TM gap above band 4 of a rectangular photonic crystal of square rods, with plane group pg

Light in the plane of an infinite crystal obeys −∇²E = (2πν)² εE, for the field perpendicular to the plane, where ν is 1 over the vacuum wavelength. The cell is spanned by perpendicular vectors of lengths 1 and 0.8. With centres in fractional coordinates, ε = 9 in squares of side 0.18 (parallel to the axes) centred at (0.1, 0.1) and (0.9, 0.6); ε = 9 in squares of side 0.14 (parallel to the axes) centred at (1/4, 0.55) and (3/4, 0.05); and ε = 1 elsewhere. Bound max ν₄(k) and min ν₅(k) over the Brillouin zone.

Bounds, including that on |k|, are rounded outwards (lower ones down, upper ones up). So are the percentages that bound gap/midgap, which come from the printed bounds on ν.

Wave vectors are listed in the reciprocal basis, so exp(2πi G·r) is periodic for integers G = (h, j), and |G|² = h² + 1.5625j². The squares fill f = 2×0.18²/0.8 ≈ 0.08100 and 2×0.14²/0.8 ≈ 0.04900 of the cell. So ε has mean 2.040 and Fourier coefficients 8 × Σ f F S, where F is the product of sin x/x at x = π × side × each Cartesian component of G, and S is the mean of exp(−2πi G·r) over the centres. These are the first few, with each entry calculated from unrounded values:

G | G² | F | S | coefficient
(1, 0) | 1 | 0.948, 0.968 | 0.809, 0 | 0.497
(0, 1) | 1.5625 | 0.919, 0.950 | 0, 0 | 0
(1, 1) | 2.5625 | 0.871, 0.920 | −0.345 − 0.476i, 0.309 + 0.951i | −0.083 + 0.075i
(2, 0) | 4 | 0.800, 0.876 | 0.309, −1 | −0.183
(2, 1) | 5.5625 | 0.735, 0.832 | −0.559 − 0.769i, 0 | −0.266 − 0.366i
(0, 2) | 6.25 | 0.699, 0.810 | 0.309 − 0.951i, 0.809 − 0.588i | 0.397 − 0.617i
(1, 2) | 7.25 | 0.662, 0.784 | 0.25 − 0.769i, 0 | 0.107 − 0.330i

Write [g] for a function's matrix in the kept plane waves. Ritz's method, with [ε], gives upper bounds. By Cauchy–Schwarz, multiplication by a positive g is at least the operator that is [1/g]⁻¹ on those waves and 0 on the rest. Apply that to g = c − ε, with a constant c > 9. The omitted waves then decouple and see ε = c. So replacing [ε] by c − [1/g]⁻¹ gives lower bounds, so long as each omitted wave has |k + G|² ≥ cν².

Symmetry and time reversal leave 1/4 of the zone, a quadrilateral with corners Γ = (0, 0), X = (1/2, 0), Y = (0, 1/2) and S = (1/2, 1/2). There |k| ≤ 0.800391, so c = (least omitted |G| − 0.800391)²/1.11², rounded down, serves up to ν = 1.11. Where a coarse search puts the edges:

waves | next G² | c | ν₄ at X | ν₅ at (0, 1/4) | time
15 | 6.25 | 2.34 | ≤ 0.785, no lower bound | ≤ 0.987, no lower bound | 7 ms
47 | 18.0625 | 9.65 | [0.628, 0.747] | [0.808, 0.951] | 17 ms
133 | 55.0625 | 35.5 | [0.7276, 0.7367] | [0.9318, 0.9402] | 0.1 s
353 | 140.5625 | 99.2 | [0.7341, 0.7360] | [0.9373, 0.9390] | 1.2 s

With 353 waves, the symmetry points and corners have:

k | vacuum ν² | ν₄ | ν₅
Γ | 0, 1 (×2), 25/16 (×2) | [0.672, 0.674] | [0.942, 0.945]
X | 1/4 (×2), 29/16 (×4) | [0.734, 0.736] | [0.990, 0.993]
Y | 0.39 (×2), 1.39 (×4) | [0.665, 0.668] | [0.976, 0.978]
S | 0.64 (×4), 2.64 (×4) | [0.585, 0.588] | [1.039, 1.042]

The quadratic form is convex in k. So on a triangle, the top Ritz value in the centre's four lowest states is greatest at a corner, and bounds ν₄ from above. Five triangles give ν₄ ≤ 0.7669, as the worst cell keeps the better bound that the same test gave on a larger cell, from which it was cut:

corners | its ν there | bound kept from a larger cell
Γ, Y, (1/4, 1/4) | 0.7193, 0.7189, 0.7184 | –
Γ, X, (1/4, 1/4) | 0.7088, 0.7677, 0.7176 | 0.7669 on Γ, X, S
(1/4, 1/4), Y, S | 0.7191, 0.7238, 0.6188 | –
(1/4, 1/4), X, (1/2, 1/4) | 0.7104, 0.7616, 0.7063 | –
(1/4, 1/4), (1/2, 1/4), S | 0.7235, 0.7037, 0.6113 | –

For ν₅, take the lower-bound form, replace it by its tangent in k at the centre, and add a large penalty, of rank four, on its own four lowest states there. The least eigenvalue is then at most ν₅², and concave in k, so it's least at a corner. Five triangles give ν₅ ≥ 0.8966:

corners | its ν there
Γ, Y, (1/4, 1/4) | 0.8966, 0.9065, 0.9467
Γ, (1/4, 0), (1/4, 1/4) | 0.9162, 0.9577, 0.9422
(1/4, 0), X, (1/4, 1/4) | 0.9577, 0.9747, 0.9499
(1/4, 1/4), Y, S | 0.9468, 0.9160, 1.0003
(1/4, 1/4), X, S | 0.9546, 0.9431, 0.9751

Now bisect the worst cell repeatedly, each half keeping its parent's bound if that is better.

triangles | max ν₄ ≤ | min ν₅ ≥ | gap/midgap ≥ | time
2 + 2 | 0.7784 | 0.8316 | 6.6% | 0.6 s
5 + 5 | 0.7669 | 0.8966 | 15.5% | 2.2 s
20 + 20 | 0.7363 | 0.9334 | 23.6% | 9.0 s
80 + 80 | 0.7360 | 0.9371 | 24.0% | 38 s

So 0.7360 < ν < 0.9371 has no TM mode. Conversely ν₄ ≥ 0.7341 at X and ν₅ ≤ 0.9390 at (0, 1/4), which encloses both edges and limits the ratio to 24.5%. Before rounding, the cutoff's uncertainty in those two levels makes up 97% of the enclosures' combined width. Those two Ritz states hold 88% and 39% of their electric energy where ε = 9.

TE modes fill this gap: band 4 runs from below 0.73 at S to above 1.087 at X.

With 147 waves and other sizes:

side | max ν₄ | min ν₅
0.15, 0.11 | [0.810, 0.829] | [0.992, 1.006]
0.17, 0.13 | [0.749, 0.764] | [0.949, 0.961]
0.19, 0.15 | [0.700, 0.713] | [0.904, 0.918]
0.21, 0.17 | [0.661, 0.672] | [0.856, 0.872]

Raising ε anywhere lowers every frequency, so 0.829 < ν < 0.856 stays free of TM modes even if each side errs independently by up to 0.03.